Spectral gap of a quantum graph with nine vertices and 14 wires

The wires are AB, AC, AD, BG, BI, CE, CG, CH, DE, DF, EF, EH, FG, FH of length 1. The Hamiltonian is −d²/dx², with ψ continuous and outgoing slopes that add up to zero at each vertex, so λ₁ = 0. Bound the gap λ₂. Which wire's length matters most?

Bounds are rounded outwards (lower ones down, upper ones up). Percentages and ratios come from the printed bounds.

Cutting BI disconnects the graph, so rearrangement compares it only with an interval of the same length 14 (Nicaise): λ₂ ≥ π²/196 ≥ 0.0503.

From above, take ψ linear on each wire, with A = 2, B = 8, C = −1, D = −2, E = −4, F = −3, G = 2, H = −4, I = 12.

wire | ℓ | ∫ψ′² | ∫ψ | ∫ψ²
AB | 1 | 36 | 5 | 28
AC | 1 | 9 | 1/2 | 1
AD | 1 | 16 | 0 | 4/3
BG | 1 | 36 | 5 | 28
BI | 1 | 16 | 10 | 304/3
CE | 1 | 9 | −5/2 | 7
CG | 1 | 9 | 1/2 | 1
CH | 1 | 9 | −5/2 | 7
DE | 1 | 4 | −3 | 28/3
DF | 1 | 1 | −5/2 | 19/3
EF | 1 | 1 | −7/2 | 37/3
EH | 1 | 0 | −4 | 16
FG | 1 | 25 | −1/2 | 7/3
FH | 1 | 1 | −7/2 | 37/3
all | 14 | 172 | −1 | 700/3

With its mean removed, λ₂ ≤ 172/(700/3 − (−1)²/14) = 7224/9797 ≤ 0.7374.

On all such functions, ∫ψ′² − 0.72∫ψ² has the diagonal (2.28, 2.28, 3.04, 2.28, 3.04, 3.04, 2.28, 2.28, 0.76) and the off-diagonals −1.12 for ℓ = 1. Of its pivots 2.28, 1.73, 2.31, 1.33, 0.869, −4.32, 6.03, 3.45, 0.020, one is negative, so these functions' gap exceeds 0.72. The rest of a general ψ vanishes at the vertices, adds its energy without a cross term, and costs at least π². By Cauchy–Schwarz, 1/λ₂ ≤ 1/0.72 + 1/π², so λ₂ ≥ 0.6710. Dividing the wires into equal elements, the same two arguments give:

length | nodes | lower | upper | width/upper | time
1 | 9 | 0.682 | 0.733 | 7.0% | 1 ms
1/2 | 23 | 0.689 | 0.702 | 1.9% | 1 ms
1/4 | 51 | 0.6913 | 0.6944 | 0.45% | 3 ms
1/8 | 107 | 0.69175 | 0.69252 | 0.11% | 6 ms

On a wire of length ℓ, a solution of energy k² is fixed by its end values, which allows an exact count. The number of levels below k² is Σ⌊kℓ/π⌋ plus the number of negative Gaussian pivots of the vertex matrix with diagonal Σ cot kℓ and off-diagonals −1/sin kℓ.

Here every kℓ is below π, so only the pivots count.

k | pivots, A to I | count
0.8318 | 2.73, 2.06, 2.76, 1.56, 0.935, −6.53, 6.80, 4.07, 3.9×10⁻⁶ | 1
0.83181 | 2.73, 2.06, 2.76, 1.56, 0.935, −6.53, 6.80, 4.07, −3.2×10⁻⁵ | 2

The count alone gives 0.691891 ≤ λ₂ ≤ 0.691908, and its lower bound is 14 times the first one.

Shortening a wire cannot lower λ₂. Here each in turn loses a length of 1/2.

wire | trial ψ at its vertices | new λ₂ ≥ | new λ₂ ≤ | change of midpoint
AB | 2, 8 | 0.82532 | 0.82533 | +19%
BG | 8, 2 | 0.83643 | 0.83644 | +21%
FG | −3, 2 | 0.75097 | 0.75098 | +8.5%
AD | 2, −2 | 0.73951 | 0.73952 | +6.9%
BI | 8, 12 | 0.88428 | 0.88429 | +28%
AC | 2, −1 | 0.72213 | 0.72214 | +4.4%
CE | −1, −4 | 0.71775 | 0.71776 | +3.7%
CG | −1, 2 | 0.71637 | 0.71638 | +3.5%
CH | −1, −4 | 0.71859 | 0.71860 | +3.9%
DE | −2, −4 | 0.71196 | 0.71197 | +2.9%
DF | −2, −3 | 0.70265 | 0.70266 | +1.6%
EF | −4, −3 | 0.71058 | 0.71059 | +2.7%
FH | −3, −4 | 0.71112 | 0.71113 | +2.8%
EH | −4, −4 | 0.71382 | 0.71383 | +3.2%

Among these, the largest rise is 28%, for BI.